Local energies for the quantum dimer model on a graph of twelve sites and 16 bonds

The bonds ⟨ij⟩ are 1–2, 1–3, 2–4, 3–4, 3–5, 4–6, 5–6, 5–7, 6–8, 7–8, 7–9, 8–10, 8–11, 9–11, 10–12, 11–12. The states are the coverings of all sites by disjoint bonds. Each way of re-pairing two dimers has amplitude −t, and adds v to the energy of the covering that allows it. Enclose the lowest eigenvalue E₀ for
  (a) t = 1; v = 5
  (b) t = 1; v = 3
  (c) t = 1; v = −3

Bounds are rounded outwards (lower ones down, upper ones up). Percentages come from the rounded numbers as printed.

(a) No off-diagonal element is positive, so by Perron–Frobenius some ground state is nonnegative and has every symmetry. The amplitudes are ψ₁ on [1–2 3–4 5–6 7–8 9–11 10–12], ψ₂ on [1–2 3–4 5–6 7–9 8–10 11–12], ψ₃ on [1–2 3–4 5–6 7–9 8–11 10–12], ψ₄ on [1–2 3–4 5–7 6–8 9–11 10–12], ψ₅ on [1–2 3–5 4–6 7–8 9–11 10–12], ψ₆ on [1–2 3–5 4–6 7–9 8–10 11–12], ψ₇ on [1–2 3–5 4–6 7–9 8–11 10–12], ψ₈ on [1–3 2–4 5–6 7–8 9–11 10–12], ψ₉ on [1–3 2–4 5–6 7–9 8–10 11–12], ψ₁₀ on [1–3 2–4 5–6 7–9 8–11 10–12], ψ₁₁ on [1–3 2–4 5–7 6–8 9–11 10–12]. On the amplitudes, H acts as
  (Hψ)₁ = 20ψ₁ − ψ₃ − ψ₄ − ψ₅ − ψ₈
  (Hψ)₂ = 15ψ₂ − ψ₃ − ψ₆ − ψ₉
  (Hψ)₃ = −ψ₁ − ψ₂ + 20ψ₃ − ψ₇ − ψ₁₀
  (Hψ)₄ = −ψ₁ + 10ψ₄ − ψ₁₁
  (Hψ)₅ = −ψ₁ + 10ψ₅ − ψ₇
  (Hψ)₆ = −ψ₂ + 10ψ₆ − ψ₇
  (Hψ)₇ = −ψ₃ − ψ₅ − ψ₆ + 15ψ₇
  (Hψ)₈ = −ψ₁ + 15ψ₈ − ψ₁₀ − ψ₁₁
  (Hψ)₉ = −ψ₂ + 10ψ₉ − ψ₁₀
  (Hψ)₁₀ = −ψ₃ − ψ₈ − ψ₉ + 15ψ₁₀
  (Hψ)₁₁ = −ψ₄ − ψ₈ + 10ψ₁₁
The row sums are 16, 12, 16, 8, 8, 8, 12, 12, 8, 12, 8, so E₀ ≥ 8 (Gershgorin).

For any positive ψ, the lowest level is a weighted average of the entry-by-entry ratios Hψ/ψ, as the overlap of ψ with that nonnegative ground state shows. So the least ratio is a lower bound (Barta), while ⟨H⟩ is an upper bound. ψ = (1, 1, 1, 4, 2, 2, 1, 1, 2, 1, 4) gives Hψ = (12, 10, 16, 35, 18, 18, 10, 9, 18, 11, 35), with ratios 12, 10, 16, 8.75, 9, 9, 10, 9, 9, 11, 8.75. The least gives E₀ ≥ 35/4 = 8.75, and ⟨H⟩ = (12 + 10 + 16 + 140 + 36 + 36 + 10 + 9 + 36 + 11 + 140)/(1 + 1 + 1 + 16 + 4 + 4 + 1 + 1 + 4 + 1 + 16) = 9.12.

ψ = (2, 1, 1, 15, 3, 2, 1, 3, 2, 1, 15) gives Hψ = (18, 10, 15, 133, 27, 18, 9, 27, 18, 9, 132), with ratios of about 9, 10, 15, 8.87, 9, 9, 9, 9, 9, 9, 8.8. The least gives E₀ ≥ 44/5 = 8.8, and ⟨H⟩ = (36 + 10 + 15 + 1995 + 81 + 36 + 9 + 81 + 36 + 9 + 1980)/(4 + 1 + 1 + 225 + 9 + 4 + 1 + 9 + 4 + 1 + 225) = 1072/121 ≤ 8.8596.

Hence 8.8 ≤ E₀ ≤ 8.8596, a gap of 5.2% of the trial energy's depth below the best unsymmetrized configuration (at 10). Numerically (uncertified) E₀ ≈ 8.8450, so the lower bound has 76% of the slack.

(b) Now
  (Hψ)₁ = 12ψ₁ − ψ₃ − ψ₄ − ψ₅ − ψ₈
  (Hψ)₂ = 9ψ₂ − ψ₃ − ψ₆ − ψ₉
  (Hψ)₃ = −ψ₁ − ψ₂ + 12ψ₃ − ψ₇ − ψ₁₀
  (Hψ)₄ = −ψ₁ + 6ψ₄ − ψ₁₁
  (Hψ)₅ = −ψ₁ + 6ψ₅ − ψ₇
  (Hψ)₆ = −ψ₂ + 6ψ₆ − ψ₇
  (Hψ)₇ = −ψ₃ − ψ₅ − ψ₆ + 9ψ₇
  (Hψ)₈ = −ψ₁ + 9ψ₈ − ψ₁₀ − ψ₁₁
  (Hψ)₉ = −ψ₂ + 6ψ₉ − ψ₁₀
  (Hψ)₁₀ = −ψ₃ − ψ₈ − ψ₉ + 9ψ₁₀
  (Hψ)₁₁ = −ψ₄ − ψ₈ + 6ψ₁₁
The row sums are 8, 6, 8, 4, 4, 4, 6, 6, 4, 6, 4, so E₀ ≥ 4.

ψ = (1, 2, 1, 2, 2, 3, 2, 1, 2, 1, 2) gives Hψ = (6, 12, 6, 9, 9, 14, 12, 5, 9, 5, 9), with ratios of about 6, 6, 6, 4.5, 4.5, 4.67, 6, 5, 4.5, 5, 4.5. The least gives E₀ ≥ 9/2 = 4.5, and ⟨H⟩ = (6 + 24 + 6 + 18 + 18 + 42 + 24 + 5 + 18 + 5 + 18)/(1 + 4 + 1 + 4 + 4 + 9 + 4 + 1 + 4 + 1 + 4) = 184/37 ≤ 4.9730.

ψ = (5, 4, 3, 19, 7, 7, 4, 7, 7, 4, 20) gives Hψ = (24, 19, 19, 89, 33, 34, 19, 34, 34, 19, 94), with ratios of about 4.8, 4.75, 6.33, 4.68, 4.71, 4.86, 4.75, 4.86, 4.86, 4.75, 4.7. The least gives E₀ ≥ 89/19 ≥ 4.6842, and ⟨H⟩ = (120 + 76 + 57 + 1691 + 231 + 238 + 76 + 238 + 238 + 76 + 1880)/(25 + 16 + 9 + 361 + 49 + 49 + 16 + 49 + 49 + 16 + 400) = 4921/1039 ≤ 4.7363.

Hence 4.6842 ≤ E₀ ≤ 4.7363, a gap of 4.1% of the trial energy's depth below the best unsymmetrized configuration (at 6). Numerically E₀ ≈ 4.7227, so the lower bound has 74% of the slack.

(c) Now
  (Hψ)₁ = −12ψ₁ − ψ₃ − ψ₄ − ψ₅ − ψ₈
  (Hψ)₂ = −9ψ₂ − ψ₃ − ψ₆ − ψ₉
  (Hψ)₃ = −ψ₁ − ψ₂ − 12ψ₃ − ψ₇ − ψ₁₀
  (Hψ)₄ = −ψ₁ − 6ψ₄ − ψ₁₁
  (Hψ)₅ = −ψ₁ − 6ψ₅ − ψ₇
  (Hψ)₆ = −ψ₂ − 6ψ₆ − ψ₇
  (Hψ)₇ = −ψ₃ − ψ₅ − ψ₆ − 9ψ₇
  (Hψ)₈ = −ψ₁ − 9ψ₈ − ψ₁₀ − ψ₁₁
  (Hψ)₉ = −ψ₂ − 6ψ₉ − ψ₁₀
  (Hψ)₁₀ = −ψ₃ − ψ₈ − ψ₉ − 9ψ₁₀
  (Hψ)₁₁ = −ψ₄ − ψ₈ − 6ψ₁₁
The row sums are −16, −12, −16, −8, −8, −8, −12, −12, −8, −12, −8, so E₀ ≥ −16.

ψ = (3, 1, 3, 1, 1, 1, 1, 1, 1, 1, 1) gives Hψ = (−42, −14, −42, −10, −10, −8, −14, −14, −8, −14, −8), with ratios −14, −14, −14, −10, −10, −8, −14, −14, −8, −14, −8. The least gives E₀ ≥ −14, and ⟨H⟩ = (−126 − 14 − 126 − 10 − 10 − 8 − 14 − 14 − 8 − 14 − 8)/(9 + 1 + 9 + 1 + 1 + 1 + 1 + 1 + 1 + 1 + 1) = −352/27 ≤ −13.0370.

ψ = (18, 5, 19, 3, 3, 2, 5, 6, 2, 6, 2) gives Hψ = (−247, −68, −262, −38, −41, −22, −69, −80, −23, −81, −21), with ratios of about −13.72, −13.6, −13.79, −12.67, −13.67, −11, −13.8, −13.33, −11.5, −13.5, −10.5. The least gives E₀ ≥ −69/5 = −13.8, and ⟨H⟩ = (−4446 − 340 − 4978 − 114 − 123 − 44 − 345 − 480 − 46 − 486 − 42)/(324 + 25 + 361 + 9 + 9 + 4 + 25 + 36 + 4 + 36 + 4) ≤ −13.6726.

Hence −13.8 ≤ E₀ ≤ −13.6726, a gap of 7.6% of the trial energy's depth below the best unsymmetrized configuration (at −12). Numerically E₀ ≈ −13.6946, so the lower bound has 83% of the slack.